Weighted Anderson clusters for the spin-1 Heisenberg sawtooth chain

Each cell n ∈ ℤ has spins aₙ and bₙ of length 1 (ħ = 1), and

H = Σₙ [−aₙ·bₙ − bₙ·aₙ₊₁ + 2 aₙ·aₙ₊₁].

Bound the ground-state energy per cell, e, by sharing each coupling among its copies in a finite cluster, equally and then optimally.

Gaps come from the printed, rounded bounds.

If the translates of K add up to H, then e is at least K's lowest level. All bounds are verified and rounded outwards. On the consecutive sites a₁, b₁, a₂, equal shares give

K = −a₁·b₁ − b₁·a₂ + 2 a₁·a₂.

For total spin 1, with a₁ + b₁ of length 0, 1 or 2, the matrix is [[2, −2√3, 0], [−2√3, 1/2, −√15/2], [0, −√15/2, −5/2]]. The sectors of K begin at 0 for total spin 0 (1 multiplet), −4 for 1 (3), −3 for 2 (2) and 0 for 3 (1). So e ≥ −4.

On the consecutive sites a₁, b₁, a₂, b₂, a₃ (written a₁…a₃), equal shares give

K = −(1/2) (a₁·b₁ + a₂·b₂ + b₁·a₂ + b₂·a₃) + a₁·a₂ + a₂·a₃.

The lowest sectors of K begin at −3.242 for total spin 0 (6 multiplets), −3.246 for 1 (15), −3.278 for 2 (15) and −3.3503 for 3 (10). So e ≥ −3.351.

The lowest multiplet has ⟨a₁·b₁⟩ = 0.54 and ⟨a₂·b₂⟩ = −0.10; ⟨b₁·a₂⟩ = −0.10 and ⟨b₂·a₃⟩ = 0.54. To first order, moving part of a negative coupling to a copy with a lower mean raises the level. Optimizing and rounding gives

K = −0.42 a₁·b₁ − 0.58 a₂·b₂ − 0.58 b₁·a₂ − 0.42 b₂·a₃ + a₁·a₂ + a₂·a₃.

The lowest sectors of K begin at −3.277 for total spin 0, −3.251 for 1, −3.189 for 2 and −3.276 for 3. So e ≥ −3.277.

Matrix-product states of bond dimension χ give e ≤ −2.864 (χ = 2), −2.942 (χ = 4), −2.994 (χ = 8), −3.002 (χ = 16), −3.009 (χ = 32) and −3.010 (χ = 48). For 8 of the 13 clusters tried, picked by their results, the table has the lower bound with equal shares, that level's total spin, and the bound with optimized shares. A gap is the distance to −3.010 as a fraction of |e| ≈ 3.010.

cluster | spins | states | equal shares | total spin | gap | optimized | gap | time
a₁b₁a₂ | 3 | 27 | −4 | 1 | 33% | −4 | 33% | 0.01 s
a₁…b₂ | 4 | 81 | −4.370 | 2 | 45% | −4 | 33% | 0.03 s
a₁…a₃ | 5 | 243 | −3.351 | 3 | 11% | −3.277 | 8.9% | 0.04 s
a₁…b₃ | 6 | 729 | −3.584 | 3 | 19% | −3.277 | 8.9% | 0.2 s
a₁…a₄ | 7 | 2187 | −3.275 | 1 | 8.8% | −3.199 | 6.3% | 0.3 s
a₁…b₄ | 8 | 6561 | −3.466 | 0 | 15% | −3.199 | 6.3% | 3 s
a₁…a₅ | 9 | 19683 | −3.197 | 5 | 6.2% | −3.105 | 3.2% | 8 s
b₁…b₅ | 9 | 19683 | −3.546 | 1 | 18% | −3.199 | 6.3% | 14 s

So −3.105 ≤ e ≤ −3.010. The lower bound comes from the row a₁…a₅, by a separate certificate that is not printed. The cluster b₁…b₅, which cuts a₁·b₁, a₁·a₂ on the left and b₅·a₆, a₅·a₆ on the right, leaves an optimized gap of 0.189, which is 2.0 times the 0.095 of a₁…a₅, which cuts b₀·a₁, a₀·a₁ on the left and a₅·b₅, a₅·a₆ on the right. On a₁…a₄ optimizing gains 0.076. With the rest kept equal, reweighting aₙ·bₙ and bₙ·aₙ₊₁ alone recovers 22% of the unrounded gain; aₙ·aₙ₊₁ alone, 53% (separate gains need not add up).

On a₁…a₅, the rounded shares below, listed from left to right, prove e ≥ −3.106. This cluster's −3.105 in the table above uses the shares before rounding. At the optimum, some state of the lowest level gives all copies of a term one mean. The means are uncertified.

term | copies' means at equal shares | new shares | common mean at the optimum | trial state
aₙ·bₙ | 0.39, −0.004, 0.47, −0.08 | −0.12, −0.34, −0.37, −0.17 | 0.211 | 0.197
bₙ·aₙ₊₁ | −0.08, 0.47, −0.004, 0.39 | −0.17, −0.36, −0.35, −0.12 | 0.211 | 0.197
aₙ·aₙ₊₁ | −1.61, −1.20, −1.20, −1.61 | 0.3, 0.7, 0.7, 0.3 | −1.341 | −1.308

Periodic rings have the uncertified energies per cell −2.5993 for 3 cells (above [−3.105, −3.010]), −3.1882 for 4 (below) and −2.9363 for 5 (above).

With coupling J on aₙ·aₙ₊₁, the cluster a₁…a₃ has these rounded best shares. The upper bounds use χ ≤ 16.

J | equal-share bound | shares of aₙ·bₙ | bₙ·aₙ₊₁ | aₙ·aₙ₊₁ | e ≥ | e ≤
0.5 | −1.5 | −0.5, −0.5 | −0.5, −0.5 | 0.25, 0.25 | −1.5 | −1.499999
1 | −1.955 | −0.44, −0.56 | −0.56, −0.44 | 0.5, 0.5 | −1.932 | −1.788
3 | −4.820 | −0.42, −0.58 | −0.58, −0.42 | 1.5, 1.5 | −4.708 | −4.338
4 | −6.304 | −0.4, −0.6 | −0.6, −0.4 | 2, 2 | −6.168 | −5.707